Contact forces on a line: energy bounds for AAABBB with masses 2 : 1

Particles on a continuous line, at zero total momentum, have H = Σpᵢ²/2mᵢ − Σgᵢⱼ δ(xᵢ − xⱼ), with ħ = 1, masses m_A = 2 and m_B = 1, and couplings g_AA = 3, g_AB = 1 and g_BB = 3. Like particles are bosons. Bound the bottom E of the spectrum of AAABBB, and test its stability.

Bounds given as decimals are rounded outwards (lower ones down, upper ones up), and decimal values of ε down. Percentages come from the printed numbers.

Pairs. If the kinetic energy is shared out as Σaᵢⱼpᵢⱼ², with pᵢⱼ conjugate to xᵢ − xⱼ, each attractive pair contributes at least −g²/4a. With μ the reduced mass, the naive a = 1/(10μ) drops the pairs' overall motion, and Hall and Post's a = (mᵢ + mⱼ)/(2μΣm) does not. Their optimized version also mixes spectators' momenta into each pᵢⱼ (particles are numbered alphabetically). Percentages are gaps to the best upper bound, relative to its size.
The attractive pairs AA, AB and BB get a = (1/10, 3/20, 1/5) and E ≥ 3 × (−45/2) + 9 × (−5/3) + 3 × (−45/4) = −465/4 (171%), or a = (2/9, 1/4, 2/9) and E ≥ 3 × (−81/8) + 9 × (−1) + 3 × (−81/8) = −279/4 (62%). With p₁₂ = (p₁ − p₂)/2, p₁₄ = (p₁ − p₄)/2 + (1/4)(p₂ + p₃) + (1/12)(p₅ + p₆) and p₄₅ = (p₄ − p₅)/2, the shares can be a = (0.29817, 0.14062, 0.47526), rounded down, and E ≥ −52.85 (23%).

Orderings. Cut space into the orderings of the particles, and split each contact's g into shares y and y′ for the two orderings that meet there. In one ordering, give the particles numbers u that step up by y from left to right. Completing the squares |∂ᵢΨ + 2mᵢuᵢΨ|², with Σmu shifted to 0, absorbs those shares and leaves the energy ε = −2[Σmu² − (Σmu)²/Σm], so E ≥ min ε. One choice is y = g/2. Another is Barta's, 2mᵢuᵢ = −∂ᵢ ln ψ for ψ = exp(−Σκᵢⱼ|xᵢ − xⱼ|) with κ = μg, and then ε is ψ's local energy. Mirror images are counted together.
Here κ = 3 (AA), 2/3 (AB) and 3/2 (BB).
ordering | ε for y = g/2 | 2mu from ψ | its ε
AAABBB | −76 | −8, −2, 4, −1, 2, 5 | −36
AABABB | −292/9 | −8, −2, −7/3, 16/3, 2, 5 | −124/3
AABBAB | −48 | −8, −2, −7/3, 2/3, 20/3, 5 | −392/9
AABBBA | −712/9 | −8, −2, −7/3, 2/3, 11/3, 8 | −128/3
ABAABB | −38 | −8, −11/3, −2/3, 16/3, 2, 5 | −400/9
ABABAB | −13 | −8, −11/3, −2/3, 2/3, 20/3, 5 | −140/3
ABABBA | −292/9 | −8, −11/3, −2/3, 2/3, 11/3, 8 | −412/9
ABBAAB | −442/9 | −8, −11/3, −2/3, 2/3, 20/3, 5 | −140/3
BAAABB | −502/9 | −5, −20/3, −2/3, 16/3, 2, 5 | −136/3
BAABAB | −232/9 | −5, −20/3, −2/3, 2/3, 20/3, 5 | −428/9
Halving is limited by AABBBA, where u = (0, 3/2, 2, 7/2, 5, 11/2) and E ≥ −2[425/4 − (49/2)²/9] = −712/9 (84%). Barta's choice is limited by BAABAB, and gives E ≥ −428/9 (11%).

Best shares. Maximizing min ε, with y + y′ ≥ g at each contact, is a convex problem, whose solution is rounded here. The last column compares its multipliers with the orderings' probabilities in the best one-term trial state shown below, each rounded so that they add up to 1.
ordering | y | ε | probability
AAABBB | 1.5, 1.5, −0.994, 1.5, 1.5 | −43.10 | 0.167 / 0.244
AABABB | 1.5, −0.223, 1.994, 0.009, 1.5 | −43.07 | 0.108 / 0.119
AABBAB | 1.5, −0.375, 1.5, 0.991, 0.975 | −43.12 | 0.074 / 0.071
AABBBA | 1.5, −0.536, 1.5, 1.5, 0.025 | −43.09 | 0.048 / 0.044
ABAABB | 0.505, 1.223, 1.5, −0.103, 1.5 | −43.11 | 0.105 / 0.102
ABABAB | 0.372, 1.375, 0.689, 1.103, 0.878 | −43.09 | 0.070 / 0.061
ABABBA | 0.23, 1.536, 0.5, 1.5, 0.122 | −43.09 | 0.044 / 0.038
ABBAAB | 0.266, 1.5, 0.311, 1.5, 0.77 | −43.09 | 0.072 / 0.061
BAAABB | 0.495, 1.5, 1.5, −0.266, 1.5 | −43.10 | 0.191 / 0.163
BAABAB | 0.628, 1.5, 0.5, 1.266, 0.734 | −43.10 | 0.121 / 0.097
So E ≥ −43.12, and with six decimals in y, E ≥ −43.10 (0.35%, 0.1 s).

Upper bounds. The state exp(−Σ c × gap between neighbours) is continuous if each rate c depends only on the two groups that the gap separates, and an ordering then has weight Π1/c, as does its mirror image.
Barta's ψ has c = 8 (A|AABBB), 5 (B|AAABB), 10 (AA|ABBB), 35/3 (AB|AABB), 7 (BB|AAAB), 6 (AAA|BBB) and 37/3 (AAB|ABB), and the weighted mean of its ε gives E ≤ −42.64. A sum of six such terms gives −42.95 (11 s).

Result. The same method bounds the fragments, whose energies are the break-up thresholds. For the whole cluster, −43.10 ≤ E ≤ −42.95. The thresholds obey E(AAABB) ≥ −28.56, E(BBB) + E(AAA) ≥ −27.00, E(AAAB) + E(BB) ≥ −23.13 and E(AABBB) ≥ −21.92, and the rest are no lower than the last, so AAABBB is stable by at least 14.